The monomer–dimer gas on a three-dimensional net with coordination 4, 6 and 8

The infinite net has sites A, B and C in each cell (r₁,r₂,r₃). The bonds are A–A(0,0,1), A–B, A–B(−1,0,0), A–B(−1,−1,0), A–C, A–C(0,−1,0), A–C(−1,−1,0), B–C, C–C(0,0,1) and their translates, where a bare letter means cell 0. Dimers cover bonds, no two sharing a site, with activity z = 1/2. Bound the pressure p = lim (ln Z)/N per site.

Bounds are rounded outwards (lower ones down, upper ones up). Gaps and percentages come from the printed numbers.

By Heilmann–Lieb the matching polynomial's roots are real, with squares x ≤ 4(8 − 1) = 28. So p is the mean of g(x) = ½ ln(1 + (1/2)x), whose derivatives alternate in sign. By Godsil, ⟨xᵏ⟩ counts closed walks of length 2k on the tree of self-avoiding paths.

From A, the paths of 1, 2, … steps number 8, 38, 196, 1000, 4994, and the closed walks of 2, 4, … steps 8, 8² + 2×7 + 3×3 + 3×5 = 102, 8³ + 2×8×38 + 2×7² + 3×3² + 3×5² + 196 = 1516, then 24416 and 413342.
From B, the paths of 1, 2, … steps number 4, 26, 132, 674, 3416, and the closed walks of 2, 4, … steps 4, 4² + 3×7 + 5 = 42, 4³ + 2×4×26 + 3×7² + 5² + 132 = 576, then 8898 and 146956.
From C, the paths of 1, 2, … steps number 6, 34, 174, 868, 4384, and the closed walks of 2, 4, … steps 6, 6² + 3×7 + 3 + 2×5 = 70, 6³ + 2×6×34 + 3×7² + 3² + 2×5² + 174 = 1004, then 15908 and 267110.
With two rings of 3 bonds per cell, the mean first departs from that on the tree of all non-reversing paths at k = 3: 1036 − 6×2/3 = 1032.

For k = 0, 1, …, the moments mₖ = ⟨xᵏ⟩ begin 1, 6, 214/3, 1032, 49222/3, 827408/3, 14431264/3, 86135300. The means of (28 − x)xᵏ begin 22, 290/3, 2896/3, 37466/3, 550808/3, 8736160/3.

A Gauss, Radau or Lobatto rule replaces the spectrum by a few weighted nodes with the same moments up to order K, fixing none, one or both ends of x's range as nodes. The others are the roots of a polynomial that is orthogonal under the weight which vanishes at those ends. The rule integrates a Hermite interpolant of g, whose remainder has one sign, so rules with a node at 0 give lower bounds and the others upper bounds.
K = 1: Lobatto gives (11/14) g(0) + (3/14) g(28), so p ≥ 0.290.
   Gauss gives g(6), so p ≤ 0.694.
K = 2: Radau gives (53/107) g(0) + (54/107) g(107/9), so p ≥ 0.489.
   Radau gives (726/779) g(145/33) + (53/779) g(28) ≈ 0.542 + 0.092, so p ≤ 0.634.
K = 3: Lobatto gives 0.4400 g(0) + 0.5374 g(1448/145) + 0.02263 g(28) ≈ 0 + 0.4811 + 0.0306, so p ≥ 0.511.
   Gauss, from the roots of 159x² − 2718x + 4966, gives 0.69694 g(2.0802) + 0.3031 g(15.01) ≈ 0.2485 + 0.3244, so p ≤ 0.573.
K = 4: Radau, from the roots of 2483x² − 55863x + 237073, gives 0.3333 g(0) + 0.46790 g(5.6756) + 0.1988 g(16.82) ≈ 0 + 0.3146 + 0.2228, so p ≥ 0.537.
   Radau, from the roots of 26759x² − 408229x + 619581, gives 0.6470 g(1.709) + 0.3452 g(13.55) + 0.007771 g(28) ≈ 0.200 + 0.354 + 0.011, so p ≤ 0.565.
K = 5: Lobatto, from the roots of 619581x² − 12808196x + 47859703, gives 0.3081 g(0) + 0.45475 g(4.896) + 0.23451 g(15.78) + 0.0026359 g(28) ≈ 0 + 0.281 + 0.256 + 0.004, so p ≥ 0.541.
   Gauss, from the roots of 237047x³ − 6573606x² + 43838035x − 38743486, gives 0.5238 g(1.040) + 0.3364 g(8.771) + 0.1398 g(17.92) ≈ 0.110 + 0.283 + 0.161, so p ≤ 0.554.

Gaps are relative to the last row's midpoint, p ≈ 0.548, and K = 9 is skipped.
K | p ≥ | p ≤ | gap/p
6 | 0.5460 | 0.5519 | 1.1%
7 | 0.5468 | 0.5496 | 0.51%
8 | 0.5478 | 0.5493 | 0.27%
10 | 0.54829 | 0.54863 | 0.062%
These rules and 10 exact moments took 2 s. The Mayer series begins 3/2 − 107/24 + 43/2 − 24611/192 ≈ −109.6, with growing terms. Over a range of z, K = 8 gives:
z | p ≥ | p ≤
1/8 | 0.238519 | 0.238528
1/4 | 0.37352 | 0.37368
1/2 | 0.5478 | 0.5493
1 | 0.7569 | 0.7638
2 | 0.992 | 1.015
5 | 1.330 | 1.395

The covered share of the sites is ρ = ⟨zx/(1 + zx)⟩. Its derivatives in x alternate too, and the rules without the top node are Padé approximants. These are the first few.
ρ ≤ 6z/(1 + 6z) = 0.7500
ρ ≥ 54z/(9 + 107z) = 0.4320
ρ ≤ (954z + 4966z²)/(159 + 2718z + 4966z²) ≤ 0.6228
ρ ≥ (44694z + 474172z²)/(7449 + 167589z + 711219z²) ≥ 0.5236
K = 10 gives 0.5586 ≤ ρ ≤ 0.5609. The Bethe approximation, which ignores rings, gives p ≈ 0.54933, and that lies 0.13% of p above the upper bound.